Quantum free energy of a crystal with the face-centred cubic structure at T = 1/2

An infinite crystal has lattice vectors (0, 1, 1), (1, 0, 1) and (1, 1, 0), with A of mass 1 at (0, 0, 0). Each pair along a unit vector n has energy ½κ(n·(u − u′))² in its displacements, with κ = 6 at distance √2 and κ = 1 at distance 2. With ħ and Boltzmann's constant 1, bound W, the excess of the quantum over the classical free energy per mode.

Bounds are rounded outwards (lower ones down, upper ones up), and the gaps between them come from the printed numbers.

W is the mean of g = T ln(sinh y/y), y = √x, over the eigenvalues x = ω² of D, the matrix of force constants. As a sum of T ln(1 + x/ν²) over Matsubara frequencies ν, g(x) has derivatives of alternating sign. Since (a − b)² ≤ 2a² + 2b² for each spring, x is at most twice the highest ω² of one atom with the rest clamped, so x ≤ 52.

Each site has twelve springs of 6 and six springs of 1, so its own block of D has eigenvalues 26, 26, 26 and it adds to tr D² 3×26² + 12×36 + 6×1 = 2466.

For k = 0, 1, …, the moments mₖ = ⟨xᵏ⟩ begin 1, 26, 822, 29396, 1137574, 46291476, 1946203692, 83650858968. The means of (52 − x)xᵏ begin 26, 530, 13348, 391018, 12862372, 460953060.

A Gauss, Radau or Lobatto rule replaces the spectrum by a few weighted nodes with the same moments up to order K, fixing none, one or both ends of x's range as nodes. The others are the roots of a polynomial that is orthogonal under the weight which vanishes at those ends. The rule integrates a Hermite interpolant of g, whose remainder has one sign, so rules with a node at 0 give lower bounds and the others upper bounds.
K = 1: Lobatto gives (1/2) g(0) + (1/2) g(52), so W ≥ 1.135.
   Gauss gives g(26), so W ≤ 1.389.
K = 2: Radau gives (73/411) g(0) + (338/411) g(411/13), so W ≥ 1.316.
   Radau gives (338/411) g(265/13) + (73/411) g(52) ≈ 0.951612 + 0.403395, so W ≤ 1.356.
K = 3: Lobatto gives 0.09530 g(0) + 0.7848 g(6674/265) + 0.1199 g(52) ≈ 0 + 1.064 + 0.272, so W ≥ 1.336.
   Gauss, from the roots of 73x² − 4012x + 44306, gives 0.5608 g(15.31) + 0.43923 g(39.653) ≈ 0.520 + 0.827, so W ≤ 1.347.
K = 4: Radau, from the roots of 22153x² − 1353353x + 17740253, gives 0.04300 g(0) + 0.619038 g(19.0466) + 0.3379609 g(42.04460) ≈ 0 + 0.68016 + 0.66268, so W ≥ 1.3428.
   Radau, from the roots of 719x² − 33609x + 315983, gives 0.4301 g(13.04) + 0.505153 g(33.7053) + 0.06472 g(52) ≈ 0.3512 + 0.8471 + 0.1470, so W ≤ 1.3453.
K = 5: Lobatto, from the roots of x² − 54.961298x + 646.42529, gives 0.03051 g(0) + 0.542573 g(17.0518) + 0.3868933 g(37.90949) + 0.0400234 g(52) ≈ 0 + 0.547415 + 0.705368 + 0.090900, so W ≥ 1.34368.
   Gauss, from the roots of 762841x³ − 58875018x² + 1285351929x − 7448359394, gives 0.219287 g(9.2311) + 0.5200516 g(24.15060) + 0.2606618 g(43.79688) ≈ 0.135030 + 0.683600 + 0.525884, so W ≤ 1.34452.

Gaps are relative to the last row's midpoint, W ≈ 1.34, and some odd K are skipped.
K | W ≥ | W ≤ | gap/W
6 | 1.34410 | 1.34437 | 0.020%
7 | 1.344204 | 1.344301 | 0.0072%
8 | 1.344244 | 1.344280 | 0.0027%
10 | 1.3442625 | 1.3442675 | 0.00037%
12 | 1.34426492 | 1.34426565 | 5.4×10⁻⁵%
These rules and 12 exact moments took 0.1 s. The Wigner–Kirkwood series begins 13/6 − 137/60 + 14698/2835 − 568787/37800 ≈ −9.979, with growing terms. Over a range of T, K = 8 gives:
T | W ≥ | W ≤
2 | 0.510288 | 0.510289
1 | 0.894254 | 0.894255
1/2 | 1.344244 | 1.344280
1/4 | 1.73450 | 1.73500
1/8 | 2.0153 | 2.0168

The derivatives of √x alternate too, so the K = 12 rules put the zero-point energy per mode at 2.4703 ≤ ⟨ω⟩/2 ≤ 2.4714.